Building the Kantorovich potential of five dipoles on 9 sites of a triangular lattice

A finite lattice model has five dipoles, at most one per site. Along two unit vectors at 60°, the sites are A (1,0), B (2,0), C (3,0), D (0,1), E (1,1), F (2,1), G (0,2), H (1,2), J (2,2):

   A B C
  D E F
   G H J

The dipolar pair energy 200/r³ is rounded to w = 200, 38, 25, 11 at squared distances r² = 1, 3, 4, 7. The mean occupations are ρ = A 0.4, B 0.2, C 0.7, D 0.7, E 0.8, F 0.3, G 0.7, H 0.5, J 0.7. A plan is a mixture of configurations (lists of occupied sites) with these means, and V is the least mean repulsion of any plan. No quantum state with these occupations has less.

The pair energies are
    B   C   D   E   F   G   H   J
A 200  25 200 200  38  38  25  11
B     200  38 200 200  25  38  25
C          11  38 200  11  25  38
D             200  25 200  38  11
E                 200 200 200  38
F                      38 200 200
G                         200  25
H                             200

Given any potential u on the sites, call a configuration's repulsion minus its sum of u its net energy. If c is the lowest of the 126 net energies, averaging gives V ≥ c + Σ u_i ρ_i. Start from the potential of ρ less the one unit of charge nearest the site (its own first), rounded: u = A 296, B 361, C 135, D 370, E 573, F 499, G 397, H 462, J 192. The lowest is BDFGH, with c = 1002 − 361 − 370 − 499 − 397 − 462 = −1087, so V ≥ −1087 + 1795.5 = 708.5.

If every lowest configuration has at most k dipoles in a set S, but ρ(S) > k, raising u on S by δ gains δ(ρ(S) − k), until a fuller configuration ties. Each step scans many sets for an S with a large gain. It lists the configurations that are lowest, then one that ties with them soonest and its present net energy. A site written twice counts double, and is raised by 2δ.
1. S = E has ρ = 0.8 but gets none from BDFGH. BDEHJ has 1 there, at 988 − 361 − 370 − 573 − 462 − 192 = −970, so δ = 117. Now u = (296, 361, 135, 370, 690, 499, 397, 462, 192), c = −1087, V ≥ 802.1.
2. S = CDEF has ρ = 2.5 but gets 2 from BDEHJ, BDFGH. CDEFH has 4 there, at 1137 − 135 − 370 − 690 − 499 − 462 = −1019, so δ = 68/2 = 34. Now u = (296, 361, 169, 404, 724, 533, 397, 462, 192), c = −1155, V ≥ 819.1.
3. S = DEG has ρ = 2.2 but gets 2 from BDEHJ, BDFGH, CDEFH. BDEGJ has 3 there, at 962 − 361 − 404 − 724 − 397 − 192 = −1116, so δ = 39. Now u = (296, 361, 169, 443, 763, 533, 436, 462, 192), c = −1233, V ≥ 826.9.
4. S = AD has ρ = 1.1 but gets 1 from BDEGJ, BDEHJ, BDFGH, CDEFH. ACDEH has 2 there, at 962 − 296 − 169 − 443 − 763 − 462 = −1171, so δ = 62. Now u = (358, 361, 169, 505, 763, 533, 436, 462, 192), c = −1295, V ≥ 833.1.
5. S = CGHJ has ρ = 2.6 but gets at most 2 from ACDEH, ADEFH, BDEGJ, BDEHJ, BDFGH, CDEFH. ACEGJ has 3 there, at 624 − 358 − 169 − 763 − 436 − 192 = −1294, so δ = 1. Now u = (358, 361, 170, 505, 763, 533, 437, 463, 193), c = −1297, V ≥ 833.7.
6. S = CDGHJ has ρ = 3.3 but gets 3 from ACDEH, ACEGJ, BDEGJ, BDEHJ, BDFGH, CDEFH. CDEGJ has 4 there, at 772 − 170 − 505 − 763 − 437 − 193 = −1296, so δ = 1. Now u = (358, 361, 171, 506, 763, 533, 438, 464, 194), c = −1300, V ≥ 834.
7. S = ADFJ has ρ = 2.1 but gets 2 from ACDEH, ACEGJ, BDEGJ, BDEHJ, BDFGH, CDEFH, CDEGJ. ADEFH has 3 there, at 1326 − 358 − 506 − 763 − 533 − 464 = −1298, so δ = 2. Now u = (360, 361, 171, 508, 763, 535, 438, 464, 196), c = −1304, V ≥ 834.2.
8. S = ACDFGHHJJ has ρ = 5.2 but gets at most 5 from ACDEH, ACEGJ, ADEFH, AEFGJ, BDEGJ, BDEHJ, BDFGH, CDEFH, CDEGJ. ADFGH has 6 there, at 1002 − 360 − 508 − 535 − 438 − 464 = −1303, so δ = 1. Now u = (361, 361, 172, 509, 763, 536, 439, 466, 198), c = −1309, V ≥ 834.4.

The lowest configurations can now be mixed into ρ, and such a plan attains the bound:
probability | configuration | repulsion | sum of u
0.3 | ACEGJ | 25 + 200 + 38 + 11 + 38 + 11 + 38 + 200 + 38 + 25 = 624 | 1933
0.2 | BDFGH | 38 + 200 + 25 + 38 + 25 + 200 + 38 + 38 + 200 + 200 = 1002 | 2311
0.2 | CDEGJ | 11 + 38 + 11 + 38 + 200 + 200 + 11 + 200 + 38 + 25 = 772 | 2081
0.2 | CDEHJ | 11 + 38 + 25 + 38 + 200 + 38 + 11 + 200 + 38 + 200 = 799 | 2108
0.1 | ADEFH | 200 + 200 + 38 + 25 + 200 + 25 + 38 + 200 + 200 + 200 = 1326 | 2635
Hence V = 0.3·624 + 0.2·1002 + 0.2·772 + 0.2·799 + 0.1·1326 = 834.4, which is 248.88 below the mean field, Σ_{i<j} w_ij ρ_i ρ_j = 1083.28. Relative to that 248.88, the gap was 51% initially, 6.1% after step 2, 0.52% after step 4, 0.16% after step 6 and 0.080% after step 7.

An error in the potential leaves the bound valid, at this price:
change | a lowest configuration | change in c | change in Σ u_i ρ_i | loss
u_E + 5 | ACDEH | −5 | 4 | 1
u_E − 5 | ADFGH | 0 | −4 | 4
u_D + 5 | ACDEH | −5 | 3.5 | 1.5
u_D − 5 | ACEGJ | 0 | −3.5 | 3.5
u_J + 5 | ACEGJ | −5 | 3.5 | 1.5
u_J − 5 | ACDEH | 0 | −3.5 | 3.5
u_A + 5 | ACDEH | −5 | 2 | 3
u_A − 5 | BDEHJ | 0 | −2 | 2